Relaxation rate of a birth–death process with saturable gain

A count n = 0, 1, 2, … rises by one at rate b(n) = 12(n + 1)/(n + 4) (saturable gain) and falls by one at rate d(n) = 2n + 0.2n(n − 1) (decay + pairwise competition). Bound the generator's gap Δ, with no cut-off on n.

Bounds are rounded outwards (lower ones down, upper ones up), and the constant B in Hardy's inequality is rounded up. Percentages come from the printed bounds.

For any observable f, the differences f(n+1) − f(n) decay under a tridiagonal matrix whose row n is −d(n), a(n) = b(n) + d(n+1), −b(n+1). Constants drop out, so its lowest level is Δ. A positive trial vector with successive ratios v(n) gives Chen's Barta-type bound Δ ≥ inf κ(n), κ = a(n) − d(n)/v(n−1) − b(n+1)v(n).
With v = 1, κ = (2n³ + 28n² + 130n + 20)/[5(n + 4)(n + 5)], and runs 0.2, 1.2, 68/35, 179/70, 3.1, 3.6, …. Its least value is at n = 0, so Δ ≥ 1/5.

From π(n+1)/π(n) = b(n)/d(n+1), the equilibrium π runs 0.139, 0.208, 0.227, 0.189, 0.125, 0.067, 0.030, 0.011, 0.0036, …, with median 2. Hardy's inequality gives Δ ≥ 1/(4B), where B is the largest product of a tail's probability and the resistance Σ1/(πb) between it and the median. From the unrounded π, the largest on each side are 0.139 × 3.40 for n ≤ 0 and 0.237 × 1.51 for n ≥ 4. So Δ ≥ 1/(4 × 0.473) ≥ 0.528.

To force κ ≥ x, take p(n) = b(n+1)v(n) from the pivots p(n) = a(n) − x − b(n)d(n)/p(n−1):
n | b | d | a | p at x = 1.84, rounded down | at 1.86, up
0 | 3 | 0 | 5 | 3.16 | 3.14
1 | 4.8 | 2 | 9.2 | 4.32 | 4.29
2 | 6 | 4.4 | 13.2 | 5.24 | 5.19
3 | 48/7 | 7.2 | 604/35 | 5.99 | 5.89
4 | 7.5 | 10.4 | 21.5 | 6.63 | 6.4
5 | 8 | 14 | 26 | 7.26 | 6.64
6 | 8.4 | 18 | 30.8 | 8.13 | 6.17
7 | 96/11 | 22.4 | 1976/55 | 10 | 2.39
8 | 9 | 27.2 | 41.4 | – | −62.8
As p(7) ≥ b(8), continue with v = 1. Then κ(8 + j) − 1.84 ≥ (10j³ + 334j² + 3660j + 12204)/[25(j + 12)(j + 13)] ≥ 0, so Δ ≥ 1.84. The pivot −62.8 shows that a finite block has a level at or below 1.86, so Δ ≤ 1.86.

The same two tests, with x optimized:
pivots kept | tail v | Δ ≥ | Δ ≤ | width over the best upper bound | seconds
2 | 1 | 0.873 | 3.36 | 135% | 0.1
4 | 1 | 1.60 | 2.26 | 36% | 0.09
6 | 1 | 1.816 | 1.932 | 6.3% | 0.08
7 | 1 | 1.8390 | 1.880 | 2.2% | 0.07
9 | 1 | 1.84802 | 1.8513 | 0.18% | 0.07
11 | 1 | 1.84856 | 1.84872 | 0.0087% | 0.08
13 | 1 | 1.84858 | 1.84859 | <0.001% | 0.1

So 1.84858 ≤ Δ ≤ 1.84859, a width of under 0.001% of the upper bound. Hardy reaches 29% of that bound, and v = 1 reaches 11%. The test function n has ⟨b⟩/Var n ≈ 5.93/2.87, about 1.12 times that bound (uncertified).